# Bounds from the two-particle reduced Hamiltonian: 5 electrons in 4 orbitals of CH₃CH₂···H···N=CH₂ with H1 1.09 Å from C2 and 2.31 Å from N

The reacting complex CH₃CH₂···H···N=CH₂, with H1 1.09 Å from C2 and 2.31 Å from N, in a straight line. We keep 5 electrons in 4 delocalized ROHF/6-31G orbitals of the doublet, named by their main parts, and freeze the other 28. Filled in the mean field: 1 = sp(N) + σ(H1–C2), 2 = sp(N) − σ(H1–C2). Half filled: 3 = p(N). Empty: 4 = σ*(H1–C2).

H = Σ h_pq E_pq + ½ Σ (pq|rs) (E_pq E_rs − δ_qr E_ps), where E_pq = a†_p↑ a_q↑ + a†_p↓ a_q↓. It is defined by these rounded integrals, in units of 10 millihartree, with h_pq = h_qp and (pq|rs) = (qp|rs) = (rs|pq). Any others are zero.
h11 = −235, h22 = −201, h33 = −201, h44 = −108, h12 = −18, h13 = 6, h14 = −1, h24 = 13, h34 = −3
(11|11) = 60, (11|22) = 36, (11|33) = 54, (11|44) = 30, (22|22) = 55, (22|33) = 28, (22|44) = 56, (33|33) = 64, (33|44) = 22, (44|44) = 64
(12|12) = 15, (13|13) = 8, (14|14) = 3, (23|23) = 2, (24|24) = 13, (34|34) = 1
(11|12) = 14, (11|13) = −1, (11|14) = −1, (11|23) = 1, (11|24) = −5, (11|34) = 2, (22|12) = −11, (22|13) = −1, (22|14) = 1, (22|23) = −2, (22|24) = −1, (22|34) = −1, (33|12) = 16, (33|13) = −1, (33|14) = −1, (33|23) = 2, (33|24) = −4, (33|34) = 4, (44|12) = −16, (44|13) = −2, (44|14) = 2, (44|23) = −3, (44|24) = −1, (44|34) = −2
(12|14) = −2, (12|23) = 2, (12|24) = −2, (12|34) = 2, (13|23) = 3, (13|24) = 1, (14|24) = −6, (24|34) = −1

Proved bounds are rounded outwards, and the gaps between them come from the printed numbers. Means, estimates and other approximate numbers below are rounded one at a time, so a list of them can miss its exact total in the last digit, and one that shows as zero may just be small. The bounds and gains that are used to compare choices come from unrounded coefficients, so a proof with rounded ones can differ from them. Choices that are combined are tuned again together, so their gains do not simply add.

The aim is to bound the lowest energy E of 5 electrons from below, with a proof that diagonalizes only a two-particle matrix.

## A trial state

H is small enough to diagonalize numerically, so we use the ground state and its energy to choose a short trial state, allowing up to nine configurations and 36 determinants in all. For an upper bound, mix these configurations, where |22↑0⟩ means a†_1↑ a†_1↓ a†_2↑ a†_2↓ a†_3↑ acting on the vacuum, and so on:
φ1 = |22↑0⟩
φ2 = |20↑2⟩
φ3 = |↑↓↑2⟩ − |↓↑↑2⟩
φ4 = |2↑20⟩
The determinant |22↑0⟩ has the energy −2·235 − 2·201 − 201 + 60 + 55 + 4·36 + 2·54 + 2·28 − 2·15 − 8 − 2 = −690. By the Slater–Condon rules, the lower triangle of ⟨φi|H + 690|φj⟩ is
φ1: 0
φ2: 13, 184
φ3: 12, −31, 456
φ4: −2, 1, 0, 52
Take ψ = 50 φ1 − 4 φ2 − 2 φ3 + 2 φ4. Then ⟨ψ|H + 690|ψ⟩ = −3536 and ⟨ψ|ψ⟩ = 2528, so E ≤ −690 − 3536/2528 ≤ −691.39.

## Putting every pair in the lowest pair state

Each of N particles belongs to N − 1 pairs, so H is the sum over all pairs of M/(N − 1), where M = h(1) + h(2) + (N − 1) v(1, 2) is Coleman's reduced Hamiltonian for two particles, and v is the repulsion. If M's lowest eigenvalue is m, then M − m is a sum of projectors on pair states, each of which contributes the square of an operator that removes a pair. There are N(N − 1)/2 pairs, so E ≥ N m/2.

Write s12 for the singlet pair state of orbitals 1 and 2, t12 for their triplets, and so on. The diagonal of M is 2 h_pp + (N − 1)(pp|pp) for s_pp, and h_pp + h_qq + (N − 1)((pp|qq) ± (pq|pq)) for s_pq and t_pq. All eigenvalues below include the off-diagonal elements too, and were bounded in exact arithmetic.

With N = 5 electrons, the diagonal is
s11 −230, s12 −232, s13 −188, s14 −211, s22 −182, s23 −282, s24 −33, s33 −146, s34 −217, s44 40
t12 −352, t13 −252, t14 −235, t23 −298, t24 −137, t34 −225
Its lowest singlet and triplet eigenvalues are at least −351.93 and −353.28, so E ≥ −2.5·353.28 = −883.2.

The same can be done with the 3 holes. The completely filled state has the energy −427. Holes repel each other as electrons do, and their one-particle matrix is minus the Fock matrix of that state, h′_pq = −h_pq − Σ_r (2 (pq|rr) − (pr|rq)):
h′11 = −39, h′22 = −64, h′33 = −60, h′44 = −155, h′12 = 12, h′13 = 4, h′14 = −2, h′23 = 3, h′24 = 5, h′34 = −1

With N = 3 holes, the diagonal is
s11 42, s12 −1, s13 25, s14 −128, s22 −18, s23 −64, s24 −81, s33 8, s34 −169, s44 −182
t12 −61, t13 −7, t14 −140, t23 −72, t24 −133, t34 −173
Its lowest singlet and triplet eigenvalues are at least −190.06 and −173.2, so E ≥ −427 − 1.5·190.06 = −712.09.

Holes do better, so go on with holes. The bound is still about 20.7 below the upper bound.

## Limits on how the pairs can be distributed

From now on let s12 and t12 also stand for the mean numbers of hole pairs in those states, and n1 for the mean number of holes in orbital 1. Counting pairs gives 2 n1 = 2 s11 + Σ_q (s1q + t1q), over q ≠ 1. The bound lets all 3 pairs sit in one state, which fermions can't do. None of these quantities can be negative:
- 1.5 − Σ s, summed over all singlet states, which is half the excess of the total spin squared over its least value.
- 1 − n_p + s_pp, 2 − n_p − n_q + 2 s_pq and 6 − 3 n_p − 3 n_q + 2 t_pq, from squaring the operators that add a pair of holes (the D condition).
- n_p − 2 s_pp, n_p + s_pq − t_pq and 3 n_p − 3 s_pq − t_pq, from squaring the operators that flip a spin in p, or move a particle from p to q without or with a spin matrix (the G condition).
Subtracting any positive multiples of them from H only lowers it, and changes only the diagonal of M and a constant. Subtracting x s_pq or x t_pq lowers that element by 2x, and subtracting x n_p lowers each element by x for each of its particles in p.

Optimizing all 45 quantities together shows that they could raise the bound to about −697.86 (computed, not proved), and we look for a short proof that comes close to that. We add a few quantities at a time, and stop when the rest would close little of the gap to the upper bound.

## Round 1

The bound so far would be reached by about these numbers of pairs, after sharing out any under 0.1 among the rest:
s34 = 0.31, s44 = 2.69
They imply n ≈ (0.00, 0.00, 0.16, 2.85), against (0.00, 0.02, 1.00, 1.98) in ψ. That puts more than two holes in orbital 4. By itself a quantity can help only if it is negative for these numbers, and it can be used most heavily if it is nearly zero in ψ. Each table has a selection of the quantities not yet subtracted. Of those that are clearly negative, it has up to seven that are most negative compared with their effect on M, and any with Σ s. Of those that are clearly positive, it has the one that is smallest in ψ. The last column is what each quantity would add alone, with the best multiples (computed, not proved).

| quantity | for these numbers | in ψ | gain |
| --- | --- | --- | --- |
| 1.5 − Σ s | −1.50 | 0.00 | 12.6 |
| 1 − n3 + s33 | 0.85 | 0.00 | 0.0 |
| n4 − 2 s44 | −2.54 | 0.00 | 11.5 |
| 2 − n1 − n4 + 2 s14 | −0.85 | 0.02 | 6.5 |
| 6 − 3 n1 − 3 n4 + 2 t14 | −2.54 | 0.05 | 10.9 |
| 2 − n2 − n4 + 2 s24 | −0.85 | 0.00 | 11.4 |
| 6 − 3 n2 − 3 n4 + 2 t24 | −2.54 | 0.01 | 11.5 |
| 6 − 3 n3 − 3 n4 + 2 t34 | −3.00 | 0.03 | 12.0 |

Optimizing these together, and leaving out those that add little, leads us to subtract
3.3(1.5 − Σ s) + 4.3(6 − 3 n2 − 3 n4 + 2 t24)

This leaves the constant 30.75 to pay, and the diagonal of M becomes
s11 48.6, s12 18.5, s13 31.6, s14 −108.5, s22 14.4, s23 −44.5, s24 −48.6, s33 14.6, s34 −149.5, s44 −149.6
t12 −48.1, t13 −7, t14 −127.1, t23 −59.1, t24 −124.4, t34 −160.1
Its lowest singlet and triplet eigenvalues are at least −160.22 and −160.31, so E ≥ −427 − 1.5·160.31 − 30.75 = −698.215.

## Where the slack is

As we saw, all the quantities together give about −697.86. They only change the diagonal of M. The full D, Q and G conditions, whose squares also mix different orbitals, would give about −691.57 with the same limit on the spin (both computed, not proved).

The lower bound is at most 6.83 below the upper bound. Evaluating each nonnegative part in ψ shows where that slack lies.

| part | slack |
| --- | --- |
| 3.3(1.5 − Σ s) | 0.00 |
| 4.3(6 − 3 n2 − 3 n4 + 2 t24) | 0.04 |
| the pairs above the lowest eigenvalue of M | 6.78 |
| rounding of the total and of the rows above | 0.01 |

## Result

So, rounding outwards, −698.22 ≤ E ≤ −691.39 is proved for this Hamiltonian. The window is 6.83 wide (about 68 millihartree). Diagonalizing in floating point gives E ≈ −691.56, which isn't part of the proof.

# The same method for 5 electrons in 4 orbitals of CH₃CH₂···H···N=CH₂ with H1 1.49 Å from C2 and 1.14 Å from N

The reacting complex CH₃CH₂···H···N=CH₂, with H1 1.49 Å from C2 and 1.14 Å from N, in a straight line. We keep 5 electrons in 4 delocalized ROHF/6-31G orbitals of the doublet, named by their main parts, and freeze the other 28. Filled in the mean field: 1 = sp(N) + σ(H1–N), 2 = sp(N) − σ(H1–N). Half filled: 3 = sp(C2) − sp(N). Empty: 4 = σ*(C2–H1–N).

H = Σ h_pq E_pq + ½ Σ (pq|rs) (E_pq E_rs − δ_qr E_ps), where E_pq = a†_p↑ a_q↑ + a†_p↓ a_q↓. It is defined by these rounded integrals, in units of 10 millihartree, with h_pq = h_qp and (pq|rs) = (qp|rs) = (rs|pq). Any others are zero.
h11 = −280, h22 = −234, h33 = −161, h44 = −164, h12 = −6, h13 = 21, h14 = −15, h23 = −12, h24 = −6, h34 = 33
(11|11) = 68, (11|22) = 53, (11|33) = 36, (11|44) = 61, (22|22) = 62, (22|33) = 30, (22|44) = 46, (33|33) = 48, (33|44) = 42, (44|44) = 64
(12|12) = 8, (13|13) = 5, (14|14) = 12, (23|23) = 5, (24|24) = 5, (34|34) = 8
(11|13) = −9, (11|14) = 4, (11|23) = 4, (11|24) = 5, (11|34) = −10, (22|12) = 8, (22|13) = −6, (22|14) = 6, (22|23) = 8, (22|24) = −2, (22|34) = −10, (33|12) = −4, (33|13) = 3, (33|14) = −1, (33|23) = −5, (33|24) = 1, (33|34) = 6, (44|12) = −5, (44|13) = −4, (44|14) = −3, (44|24) = 6, (44|34) = −6
(12|13) = −1, (12|14) = 6, (12|23) = 2, (12|24) = −2, (12|34) = −2, (13|14) = −4, (13|23) = −3, (13|24) = 1, (13|34) = 5, (14|23) = 3, (14|24) = −5, (14|34) = −3, (23|24) = −2, (23|34) = −5

The aim is to bound the lowest energy E of 5 electrons from below, with a proof that diagonalizes only a two-particle matrix.

## A trial state

H is small enough to diagonalize numerically, so we use the ground state and its energy to choose a short trial state, allowing up to nine configurations and 36 determinants in all. For an upper bound, mix these configurations, where |22↑0⟩ means a†_1↑ a†_1↓ a†_2↑ a†_2↓ a†_3↑ acting on the vacuum, and so on:
φ1 = |22↑0⟩
φ2 = |02↑2⟩
φ3 = |2↑↑↓⟩ − 2|2↑↓↑⟩ + |2↓↑↑⟩
φ4 = |↑2↑↓⟩ − 2|↑2↓↑⟩ + |↓2↑↑⟩
φ5 = |↑↓↑2⟩ − |↓↑↑2⟩
φ6 = |20↑2⟩
φ7 = |022↑⟩
φ8 = |↑↑2↓⟩ + |↑↓2↑⟩ − 2|↓↑2↑⟩
The determinant |22↑0⟩ has the energy −2·280 − 2·234 − 161 + 68 + 62 + 4·53 + 2·36 + 2·30 − 2·8 − 5 − 5 = −741. By the Slater–Condon rules, the lower triangle of ⟨φi|H + 741|φj⟩ is
φ1: 0
φ2: 12, 215
φ3: 15, 0, 507
φ4: −15, 15, 15, 621
φ5: 10, −11, −15, 15, 394
φ6: 5, 8, −15, 0, −27, 187
φ7: 4, −15, −3, −27, 5, 0, 170
φ8: 9, 15, 39, −6, −51, 6, −24, 912
Take ψ = 100 φ1 − 6 φ2 − 3 φ3 + 3 φ4 − 3 φ5 − 3 φ6 − 3 φ7 − φ8. Then ⟨ψ|H + 741|ψ⟩ = −22233 and ⟨ψ|ψ⟩ = 10186, so E ≤ −741 − 22233/10186 ≤ −743.18.

## Putting every pair in the lowest pair state

All eigenvalues below include the off-diagonal elements too, and were bounded in exact arithmetic.

With N = 5 electrons, the diagonal is
s11 −288, s12 −270, s13 −277, s14 −152, s22 −220, s23 −255, s24 −194, s33 −130, s34 −125, s44 −72
t12 −334, t13 −317, t14 −248, t23 −295, t24 −234, t34 −189
Its lowest singlet and triplet eigenvalues are at least −343.11 and −345.03, so E ≥ −2.5·345.03 = −862.575.

The same can be done with the 3 holes. The completely filled state has the energy −450. Holes repel each other as electrons do, and their one-particle matrix is minus the Fock matrix of that state, h′_pq = −h_pq − Σ_r (2 (pq|rr) − (pr|rq)):
h′11 = −63, h′22 = −68, h′33 = −85, h′44 = −173, h′12 = 8, h′13 = 4, h′14 = 7, h′24 = −9, h′34 = 1

With N = 3 holes, the diagonal is
s11 10, s12 −9, s13 −66, s14 −90, s22 −12, s23 −83, s24 −139, s33 −74, s34 −158, s44 −218
t12 −41, t13 −86, t14 −138, t23 −103, t24 −159, t34 −190
Its lowest singlet and triplet eigenvalues are at least −227.57 and −190.59, so E ≥ −450 − 1.5·227.57 = −791.355.

Holes do better, so go on with holes. The bound is still about 48.2 below the upper bound.

## Limits on how the pairs can be distributed

From now on let s12 and t12 also stand for the mean numbers of hole pairs in those states, and n1 for the mean number of holes in orbital 1. Counting pairs gives 2 n1 = 2 s11 + Σ_q (s1q + t1q), over q ≠ 1. None of these quantities can be negative:
- 1.5 − Σ s, summed over all singlet states, which is half the excess of the total spin squared over its least value.
- 1 − n_p + s_pp, 2 − n_p − n_q + 2 s_pq and 6 − 3 n_p − 3 n_q + 2 t_pq, from squaring the operators that add a pair of holes (the D condition).
- n_p − 2 s_pp, n_p + s_pq − t_pq and 3 n_p − 3 s_pq − t_pq, from squaring the operators that flip a spin in p, or move a particle from p to q without or with a spin matrix (the G condition).
Subtracting x s_pq or x t_pq lowers that element by 2x, and subtracting x n_p lowers each element by x for each of its particles in p.

Optimizing all 45 quantities together shows that they could raise the bound to about −756.64 (computed, not proved), and we look for a short proof that comes close to that.

## Round 1

The bound so far would be reached by about these numbers of pairs, after sharing out any under 0.1 among the rest:
s34 = 0.15, s44 = 2.85
They imply n ≈ (0.00, 0.00, 0.08, 2.93), against (0.02, 0.01, 1.00, 1.98) in ψ. That puts more than two holes in orbital 4. The last column is what each quantity would add alone, with the best multiples (computed, not proved).

| quantity | for these numbers | in ψ | gain |
| --- | --- | --- | --- |
| 1.5 − Σ s | −1.50 | 0.00 | 27.7 |
| 1 − n3 + s33 | 0.93 | 0.00 | 0.0 |
| n4 − 2 s44 | −2.78 | 0.01 | 33.9 |
| 2 − n1 − n4 + 2 s14 | −0.93 | 0.01 | 19.6 |
| 6 − 3 n1 − 3 n4 + 2 t14 | −2.78 | 0.04 | 30.5 |
| 2 − n2 − n4 + 2 s24 | −0.93 | 0.02 | 11.3 |
| 6 − 3 n2 − 3 n4 + 2 t24 | −2.78 | 0.06 | 30.3 |
| 6 − 3 n3 − 3 n4 + 2 t34 | −3.00 | 0.03 | 26.9 |

Optimizing these together, and leaving out those that add little, leads us to subtract
14.5(n4 − 2 s44)

This leaves the constant 0 to pay, and the diagonal of M becomes
s11 10, s12 −9, s13 −66, s14 −104.5, s22 −12, s23 −83, s24 −153.5, s33 −74, s34 −172.5, s44 −189
t12 −41, t13 −86, t14 −152.5, t23 −103, t24 −173.5, t34 −204.5
Its lowest singlet and triplet eigenvalues are at least −204.94 and −205.03, so E ≥ −450 − 1.5·205.03 = −757.545.

## Where the slack is

As we saw, all the quantities together give about −756.64. They only change the diagonal of M. The full D, Q and G conditions, whose squares also mix different orbitals, would give about −743.54 with the same limit on the spin (both computed, not proved).

The lower bound is at most 14.37 below the upper bound.

| part | slack |
| --- | --- |
| 14.5(n4 − 2 s44) | 0.18 |
| the pairs above the lowest eigenvalue of M | 14.19 |

## Result

So, rounding outwards, −757.55 ≤ E ≤ −743.18 is proved for this Hamiltonian. The window is 14.37 wide (about 144 millihartree). Diagonalizing in floating point gives E ≈ −743.37, which isn't part of the proof.

# The same method for 5 electrons in 4 orbitals of CH₃CH₂···H···N=CH₂ with H1 2.38 Å from C2 and 1.03 Å from N

The reacting complex CH₃CH₂···H···N=CH₂, with H1 2.38 Å from C2 and 1.03 Å from N, in a straight line. We keep 5 electrons in 4 delocalized ROHF/6-31G orbitals of the doublet, named by their main parts, and freeze the other 28. Filled in the mean field: 1 = sp(N) + σ(H1–N), 2 = sp(N) − σ(H1–N). Half filled: 3 = sp(C2). Empty: 4 = σ*(H1–N).

H = Σ h_pq E_pq + ½ Σ (pq|rs) (E_pq E_rs − δ_qr E_ps), where E_pq = a†_p↑ a_q↑ + a†_p↓ a_q↓. It is defined by these rounded integrals, in units of 10 millihartree, with h_pq = h_qp and (pq|rs) = (qp|rs) = (rs|pq). Any others are zero.
h11 = −285, h22 = −234, h33 = −119, h44 = −175, h12 = −2, h13 = 7, h14 = 27, h23 = −4, h24 = −3, h34 = −15
(11|11) = 75, (11|22) = 56, (11|33) = 22, (11|44) = 66, (22|22) = 67, (22|33) = 17, (22|44) = 51, (33|33) = 57, (33|44) = 25, (44|44) = 66
(12|12) = 8, (14|14) = 15, (24|24) = 6, (34|34) = 2
(11|12) = −2, (11|13) = −3, (11|14) = −8, (11|23) = 2, (11|24) = −2, (11|34) = 5, (22|12) = 6, (22|13) = −2, (22|14) = −10, (22|23) = 3, (22|24) = 5, (22|34) = 4, (33|12) = −2, (33|13) = 1, (33|14) = 3, (33|23) = −2, (33|24) = −2, (33|34) = −5, (44|12) = −5, (44|13) = −2, (44|14) = −2, (44|23) = 1, (44|24) = −3, (44|34) = 4
(12|14) = −4, (12|24) = 1, (13|14) = 2, (14|23) = −1, (14|24) = −5, (14|34) = −1, (23|24) = 1

The aim is to bound the lowest energy E of 5 electrons from below, with a proof that diagonalizes only a two-particle matrix.

## A trial state

H is small enough to diagonalize numerically, so we use the ground state and its energy to choose a short trial state, allowing up to nine configurations and 36 determinants in all. For an upper bound, mix these configurations, where |22↑0⟩ means a†_1↑ a†_1↓ a†_2↑ a†_2↓ a†_3↑ acting on the vacuum, and so on:
φ1 = |22↑0⟩
φ2 = |02↑2⟩
φ3 = |↑↓↑2⟩ − |↓↑↑2⟩
φ4 = |20↑2⟩
The determinant |22↑0⟩ has the energy −2·285 − 2·234 − 119 + 75 + 67 + 4·56 + 2·22 + 2·17 − 2·8 = −729. By the Slater–Condon rules, the lower triangle of ⟨φi|H + 729|φj⟩ is
φ1: 0
φ2: 15, 199
φ3: 10, −6, 342
φ4: 6, 8, −22, 157
Take ψ = 50 φ1 − 4 φ2 − 2 φ3 − 2 φ4. Then ⟨ψ|H + 729|ψ⟩ = −4164 and ⟨ψ|ψ⟩ = 2528, so E ≤ −729 − 4164/2528 ≤ −730.64.

## Putting every pair in the lowest pair state

All eigenvalues below include the off-diagonal elements too, and were bounded in exact arithmetic.

With N = 5 electrons, the diagonal is
s11 −270, s12 −263, s13 −316, s14 −136, s22 −200, s23 −285, s24 −181, s33 −10, s34 −186, s44 −86
t12 −327, t13 −316, t14 −256, t23 −285, t24 −229, t34 −202
Its lowest singlet and triplet eigenvalues are at least −332.77 and −334.33, so E ≥ −2.5·334.33 = −835.825.

The same can be done with the 3 holes. The completely filled state has the energy −475. Holes repel each other as electrons do, and their one-particle matrix is minus the Fock matrix of that state, h′_pq = −h_pq − Σ_r (2 (pq|rr) − (pr|rq)):
h′11 = −55, h′22 = −67, h′33 = −64, h′44 = −152, h′12 = 7, h′13 = 2, h′14 = −2, h′23 = −3, h′24 = 5, h′34 = 1

With N = 3 holes, the diagonal is
s11 40, s12 6, s13 −75, s14 −45, s22 0, s23 −97, s24 −105, s33 −14, s34 −162, s44 −172
t12 −26, t13 −75, t14 −105, t23 −97, t24 −129, t34 −170
Its lowest singlet and triplet eigenvalues are at least −184.95 and −170.25, so E ≥ −475 − 1.5·184.95 = −752.425.

Holes do better, so go on with holes. The bound is still about 21.8 below the upper bound.

## Limits on how the pairs can be distributed

From now on let s12 and t12 also stand for the mean numbers of hole pairs in those states, and n1 for the mean number of holes in orbital 1. Counting pairs gives 2 n1 = 2 s11 + Σ_q (s1q + t1q), over q ≠ 1. None of these quantities can be negative:
- 1.5 − Σ s, summed over all singlet states, which is half the excess of the total spin squared over its least value.
- 1 − n_p + s_pp, 2 − n_p − n_q + 2 s_pq and 6 − 3 n_p − 3 n_q + 2 t_pq, from squaring the operators that add a pair of holes (the D condition).
- n_p − 2 s_pp, n_p + s_pq − t_pq and 3 n_p − 3 s_pq − t_pq, from squaring the operators that flip a spin in p, or move a particle from p to q without or with a spin matrix (the G condition).
Subtracting x s_pq or x t_pq lowers that element by 2x, and subtracting x n_p lowers each element by x for each of its particles in p.

Optimizing all 45 quantities together shows that they could raise the bound to about −741.08 (computed, not proved), and we look for a short proof that comes close to that.

## Round 1

The bound so far would be reached by about these numbers of pairs, after sharing out any under 0.1 among the rest:
s34 = 0.69, s44 = 2.31
They imply n ≈ (0.00, 0.00, 0.35, 2.66), against (0.02, 0.01, 1.00, 1.98) in ψ. That puts more than two holes in orbital 4. The last column is what each quantity would add alone, with the best multiples (computed, not proved).

| quantity | for these numbers | in ψ | gain |
| --- | --- | --- | --- |
| 1.5 − Σ s | −1.50 | 0.00 | 11.0 |
| 1 − n3 + s33 | 0.66 | 0.00 | 0.0 |
| n4 − 2 s44 | −1.97 | 0.00 | 7.9 |
| 2 − n1 − n4 + 2 s14 | −0.66 | 0.01 | 7.5 |
| 6 − 3 n1 − 3 n4 + 2 t14 | −1.97 | 0.02 | 7.5 |
| 2 − n2 − n4 + 2 s24 | −0.66 | 0.02 | 6.7 |
| 6 − 3 n2 − 3 n4 + 2 t24 | −1.97 | 0.05 | 7.3 |
| 6 − 3 n3 − 3 n4 + 2 t34 | −3.00 | 0.03 | 10.7 |

Optimizing these together, and leaving out those that add little, leads us to subtract
7.3(1.5 − Σ s)

This leaves the constant 10.95 to pay, and the diagonal of M becomes
s11 54.6, s12 20.6, s13 −60.4, s14 −30.4, s22 14.6, s23 −82.4, s24 −90.4, s33 0.6, s34 −147.4, s44 −157.4
t12 −26, t13 −75, t14 −105, t23 −97, t24 −129, t34 −170
Its lowest singlet and triplet eigenvalues are at least −170.35 and −170.25, so E ≥ −475 − 1.5·170.35 − 10.95 = −741.475.

## Where the slack is

As we saw, all the quantities together give about −741.08. They only change the diagonal of M. The full D, Q and G conditions, whose squares also mix different orbitals, would give about −730.82 with the same limit on the spin (both computed, not proved).

The lower bound is at most 10.84 below the upper bound.

| part | slack |
| --- | --- |
| 7.3(1.5 − Σ s) | 0.00 |
| the pairs above the lowest eigenvalue of M | 10.83 |
| rounding of the total and of the rows above | 0.01 |

## Result

So, rounding outwards, −741.48 ≤ E ≤ −730.64 is proved for this Hamiltonian. The window is 10.84 wide (about 108 millihartree). Diagonalizing in floating point gives E ≈ −730.80, which isn't part of the proof.